Lower bounds from smaller clusters, for charges (+2, −1, +2, −2) of masses (10, 10, 1, 1) in a plane

Four point charges move in a continuous plane, with H = Σ pᵢ²/2mᵢ + Σᵢ<ⱼ qᵢqⱼ/rᵢⱼ and ħ = 1. Particles 1 to 4 have charges +2, −1, +2, −2 and masses 10, 10, 1, 1. E is the bottom of the spectrum, at zero total momentum. Labels such as 12 name groups of particles. Bound E by splitting H.

Bounds are rounded outwards (lower ones down, upper ones up). Gaps, and percentages of them, come from the printed numbers.

If H is split into pieces, E is at least the sum of their ground energies. An attraction −g/r with kinetic energy νk²/2, where the momentum k is conjugate to the separation, has the ground energy −2g²/ν. An isolated pair has ν = 1/mᵢ + 1/mⱼ:
attracting pairs | g | ν | energy alone
12 | 2 | 0.2 | −40
14 | 4 | 1.1 | −29.09
23 | 2 | 1.1 | −80/11
34 | 4 | 2 | −16

Drop the repulsions (13, 24) and divide each particle's kinetic energy equally among its attractions. Rounded down, the pairs get ν₁₂ = 0.1; ν₁₄ = ν₂₃ = 0.55; ν₃₄ = 1, so E ≥ −2[4/0.1 + 16/0.55 + 4/0.55 + 16/1] ≥ −184.73. Better, particle 1 gives all to 12; 2 gives all to 12; 3 gives 0.4 to 23 and 0.6 to 34; 4 gives 0.8 to 14 and 0.2 to 34. Then ν₁₂ = 0.2; ν₁₄ = ν₃₄ = 0.8; ν₂₃ = 0.4, and E ≥ −2[4/0.2 + 2 × 16/0.8 + 4/0.4] = −140.00.

At zero total momentum p₁ can be eliminated, and any combination Σcₙpₙ with cⱼ − cᵢ = 1 (and c₁ = 0) is conjugate to the separation of i and j. A semidefinite program picks
k₁₂ = p₂ + 0.51p₃ + 0.32p₄, ν₁₂ = 0.1933
k₁₄ = 0.06p₂ + 0.3p₃ + p₄, ν₁₄ = 0.892
k₂₃ = −0.06p₂ + 0.94p₃ + 0.16p₄, ν₂₃ = 0.542
k₃₄ = −0.02p₂ − 0.63p₃ + 0.37p₄, ν₃₄ = 1.223
To three decimals, Σνk² is 0.199p₂² + 1.095p₃² + 1.093p₄² + 0.199p₂·p₃ + 0.202p₂·p₄ + 0.191p₃·p₄, and twice the kinetic energy is 0.2p₂² + 1.1p₃² + 1.1p₄² + 0.2p₂·p₃ + 0.2p₂·p₄ + 0.2p₃·p₄. Unrounded, the latter minus the former is positive semidefinite. So E ≥ −2[4/0.1933 + 16/0.892 + 4/0.542 + 16/1.223] ≥ −118.19.

A triple can also keep part of a repulsion. Each takes a positive part of the kinetic form, which fixes its three ν (rounded here, with their shares of the isolated values; the rest of each is spent in triples that lack that pair). Its energy is at least inf (hφ)/φ for its Hamiltonian h and any φ > 0 (Barta). Here log φ is a polynomial of 255 terms in compactified distances, and Bernstein expansions verify the infimum. With optimized shares:
124: potential −1.06/r₁₂ − 2.44/r₁₄ + 2/r₂₄, with ν₁₂ = 0.1040 (52%), ν₁₄ = 0.5005 (46%), ν₂₄ = 0.3629 (33%). Its pair 14 alone would have −23.79, and the triple is above −24.106.
123: potential −0.94/r₁₂ − 2/r₂₃ + 1.92/r₁₃, with ν₁₂ = 0.09573 (48%), ν₂₃ = 0.42414 (39%), ν₁₃ = 0.25145 (23%). Its pair 23 alone would have −18.86, and the triple is above −19.150.
134: potential −1.56/r₁₄ − 4/r₃₄ + 2.08/r₁₃, with ν₁₄ = 0.5722 (52%), ν₃₄ = 1.8343 (92%), ν₁₃ = 0.5597 (51%). Its pair 34 alone would have −17.45, and the triple is above −17.799.
No attraction goes to 234. So E ≥ −24.106 − 19.150 − 17.799 ≥ −61.06.

From above, 200 correlated Gaussians give E ≤ −57.70, in ball arithmetic. Relative to that energy:
pieces | E ≥ | gap | seconds
pairs, equal shares | −184.73 | 220% | –
pairs, tuned shares | −140.00 | 143% | –
pairs, mixed momenta | −118.19 | 105% | 0.03
triples | −61.06 | 5.8% | 190
Thus −61.06 ≤ E ≤ −57.70, from the row for triples. Triples close 94% of the gap that pairs leave.

The rest is uncertified. The triples' own trial energies add up to −60.10, so up to about 29% of their gap comes from bounding them, and the rest from the splitting. With the repulsions dropped, the best triples would give about −114. In the Gaussian state the repulsion is 15.0 (13) and 12.6 (24), or 46% of the pairs' gap of 60.49. Each triple's mean in that state exceeds its bound. The last column is the loss, relative to |E|, of the best splitting without that triple and its copies.
triple | mean | excess, over all copies | loss without it
124 | −22.959 | 1.147 | 23%
123 | −17.812 | 1.338 | 10%
134 | −16.933 | 0.866 | 23%

The relaxations' optimal ⟨1/r⟩, beside the Gaussian state's:
pairs | coupling | pairs' optimum | triples' optimum | Gaussians
12 | −2 | 41.4 | 36 | 38.8
13 | +4 | dropped | 4.0 | 3.74
14 | −4 | 17.9 | 8.7 | 7.33
23 | −2 | 14.8 | 5.7 | 3.94
24 | +2 | dropped | 6.2 | 6.31
34 | −4 | 13.1 | 7.4 | 7.05